Cutting a ring of 14 sites into fragments: lower bounds in the Hubbard model

The 14 sites have one orbital each, and the 14 bonds are 1–2–…–14 and 1–14. The Hamiltonian is H = −t Σ hᵢⱼ + U Σ nᵢ↑nᵢ↓, where hᵢⱼ = Σσ (c†ᵢσ cⱼσ + h.c.) hops along a bond. Here t = 1 and U = 4, so energies are in units of t.

We bound E₀, the lowest energy of this finite lattice model with 14 electrons, using interacting pieces of at most four sites.

Bounds are rounded outwards (lower ones down, upper ones up). Gaps and percentages come from the printed numbers.

From above, the best determinant found, which breaks spin symmetry with |n↑ − n↓| up to 0.77, gives −6.567 and a matrix-product state of bond dimension 200 gives E₀ ≤ −8.087, with a hopping energy of −13.8. For a lower bound, put xᵢ = nᵢ − 1 and qᵢ = xᵢ²/2. Since Σxᵢ = 0, the on-site terms equal 4Σqᵢ. If H is cut into pieces, E₀ is at least the sum of their lowest eigenvalues, each taken over all electron numbers N and spins S (Anderson's bound).

Start with the bonds. Each term is shared equally among those of the 14 pieces that contain it. Like pieces share a row.

piece | how many | N, S | energy ≥
−h₁₂ + 2(q₁ + q₂) | 14 | 2, 0 | −1.2361

So E₀ ≥ −14×1.2361 = −17.3054.

The next table tunes the shares, then adds a free-electron piece that spans the whole graph (its minimum is −Σ|one-electron levels|), and then lets overlapping pieces trade terms Sᵢ·Sⱼ, xᵢxⱼ and longer hops that cancel in the sum.

pieces | how many | sites in each | equal | tuned | free piece | trades | gap/hopping energy | seconds
bonds | 14 | 2 | −17.31 | −17.31 | −14.71 | −14.71 | 48% | 0.07
stars (a site and its neighbours) | 14 | 3 | −11.11 | −10.10 | −10.10 | −10.10 | 15% | 0.1
connected sets of four | 14 | 4 | −10.96 | −9.53 | −9.53 | −9.10 | 7.3% | 0.3

For the connected sets of four, the three steps remove 50%, 0% and 15% of the equal shares' gap.

Here is a whole certificate on the connected sets of four, with the shares from the column “trades” rounded. Copies are images under the symmetries of H. A piece's slack is its mean in the symmetry-averaged trial state less its bound.

piece | copies | N, S | energy ≥ | slack
−0.29(h₁₂ + h₃₄) − 0.06h₁₄ − 0.36h₂₃ − 0.03(q₁ + q₄) + 2.03(q₂ + q₃) − 0.25(x₁x₂ + x₃x₄) + 0.5x₂x₃ − 0.05(S₁·S₂ + S₃·S₄) + 0.1S₂·S₃ | 14 | 4, 0 | −0.547 | 0.041
−0.06(h₁₂ + h₁,₁₄ + h₂₃ + h₃₄ + h₄₅ + h₅₆ + h₆₇ + h₇₈ + h₈₉ + h₉,₁₀ + h₁₀,₁₁ + h₁₁,₁₂ + h₁₂,₁₃ + h₁₃,₁₄) + 0.06(h₁₄ + h₁,₁₂ + h₂₅ + h₂,₁₃ + h₃₆ + h₃,₁₄ + h₄₇ + h₅₈ + h₆₉ + h₇,₁₀ + h₈,₁₁ + h₉,₁₂ + h₁₀,₁₃ + h₁₁,₁₄) | 1 | free | −1.464 | 0.459

So E₀ ≥ −14×0.547 − 1.464 = −9.122. The slacks of all copies add up to 1.033, which is this certificate's gap up to rounding, and 56% of that lies in the piece on {1, 2, 3, 4} and its images. The best entry in the table of all the cuts gives −9.10 ≤ E₀ ≤ −8.087.